Closed-form bounds for a 14-site piece of the square lattice in the Hubbard model

The sites, with one orbital each, lie on a square grid:

     1   2
 3   4   5   6   7
 8   9  10  11  12
    13  14

The 19 nearest-neighbour bonds are 1–2, 3–4–5–6–7, 8–9–10–11–12, 13–14, 1–4, 2–5, 3–8, 4–9, 5–10, 6–11, 7–12, 9–13 and 10–14. The Hamiltonian is H = −t Σ hᵢⱼ + U Σ nᵢ↑nᵢ↓, where hᵢⱼ = Σσ (c†ᵢσ cⱼσ + h.c.) hops along a bond. Here t = 1 and U = 8, so energies are in units of t.

We bracket E₀, the lowest energy of this finite lattice model with 14 electrons, from the bond graph and its spectrum. Working figures are rounded, while bounds come from interval arithmetic.

Bounds are rounded outwards (lower ones down, upper ones up), and working figures to the nearest. Gaps and percentages come from the printed bounds.

The graph is bipartite, with the seven sites 1, 3, 5, 7, 9, 11 and 14 on one sublattice and seven on the other, so by Lieb's theorem the ground state has spin 0. Its adjacency matrix A has two zero eigenvalues, and the others are ±x, where y = x² solves y⁶ − 19y⁵ + 121y⁴ − 323y³ + 349y² − 115y + 9 = 0. So x = 3.05269, 2.11233, 1.74155, 1.30500, 0.60814 and 0.33661. Dropping the repulsion gives E₀ ≥ −2Σx ≥ −18.313.

At half filling the repulsion equals 4Σ(nᵢ − 1)². Shared equally among each site's bonds, it leaves 19 dimers, whose lowest states are singlets at w/2 − √(w²/4 + 4), with w the mean of 8/degree over the two ends.

degrees | bonds | w | energy ≥
2 and 2 | 4 | 4 | −0.8285
2 and 3 | 2 | 10/3 | −0.9368
2 and 4 | 6 | 3 | −1.0000
3 and 3 | 1 | 8/3 | −1.0704
3 and 4 | 2 | 7/3 | −1.1488
4 and 4 | 4 | 2 | −1.2361

These add up to −19.5000, worse than dropping the repulsion. Give each site all of its repulsion and half of each hop. Its d neighbours act as one orbital with hopping √d/2, so that star's lowest energy is 2 − √(4 + d). With eight of degree 2, two of degree 3 and four of degree 4, E₀ ≥ −8×0.4495 − 2×0.6458 − 4×0.8285 = −8.2016.

Langer and Mattis's bound splits H − 28 by spin, into two copies of Tσ + 2Σsᵢ(nᵢσ − ½), where Tσ is one spin's hopping and sᵢ = 2nᵢ,−σ − 1 = ±1 is conserved. With s the diagonal matrix of those signs, each is at least −½tr√(A² + 4 − 2(As + sA)). Changing sign on one sublattice reverses only the last term, so by concavity it can be dropped:
E₀ ≥ 28 − tr√(A² + 4) ≈ 28 − 2(3.6495 + 2.9089 + 2.6520 + 2.3881 + 2.0904 + 2.0281) − 2×2 = −7.4340, and the certified bound is E₀ ≥ −7.435.

For upper bounds, let the two spins fill the negative levels of −A with opposite staggered potentials ±Δ. At Δ = 3.7, with ω = √(x² + Δ²), each eigenvalue ±x contributes −x²/ω to the hopping energy and Δ/ω to the total staggered moment.

x | eigenvalues | ω | x²/ω | Δ/ω
3.05269 | 2 | 4.7968 | 1.9427 | 0.7713
2.11233 | 2 | 4.2605 | 1.0473 | 0.8684
1.74155 | 2 | 4.0894 | 0.7417 | 0.9048
1.30500 | 2 | 3.9234 | 0.4341 | 0.9431
0.60814 | 2 | 3.7496 | 0.0986 | 0.9868
0.33661 | 2 | 3.7153 | 0.0305 | 0.9959
0.00000 | 2 | 3.7000 | 0.0000 | 1.0000

The hopping energy is −8.5898, and the moment per site is m = 0.92433. Each site's double occupancy is (1 − mᵢ²)/4, and uneven moments only lower the total, so this spin-density wave's repulsion is at most 28(1 − m²) ≈ 4.0772, and E₀ ≤ −4.512. A self-consistent unrestricted determinant reaches −4.525, with |n↑ − n↓| = 0.94 (1, 2, 3, 7, 8, 12, 13, 14), 0.92 (6, 11) and 0.89 (4, 5, 9, 10) on the sites in brackets.

A product of singlets puts the two-electron ground state on 1–4, 2–5, 3–8, 6–11, 7–12, 9–13 and 10–14 (4 − √20 = −0.4721 each). The other 12 bonds average to zero, so E₀ ≤ −3.304.

With the unrestricted determinant, −7.435 ≤ E₀ ≤ −4.525, a gap of 64% of that state's binding energy from separate sites. Redoing the closed-form constructions at other U gives:

U | E₀ ≥ | ≤ spin-density wave | ≤ product of singlets | gap to the best of these
0.5 | −16.917 | −16.609 | −12.358 | 1.9%
1 | −15.710 | −14.944 | −10.930 | 5.1%
2 | −13.728 | −11.977 | −8.652 | 15%
4 | −10.855 | −7.996 | −5.798 | 36%
16 | −4.372 | −2.342 | −1.723 | 87%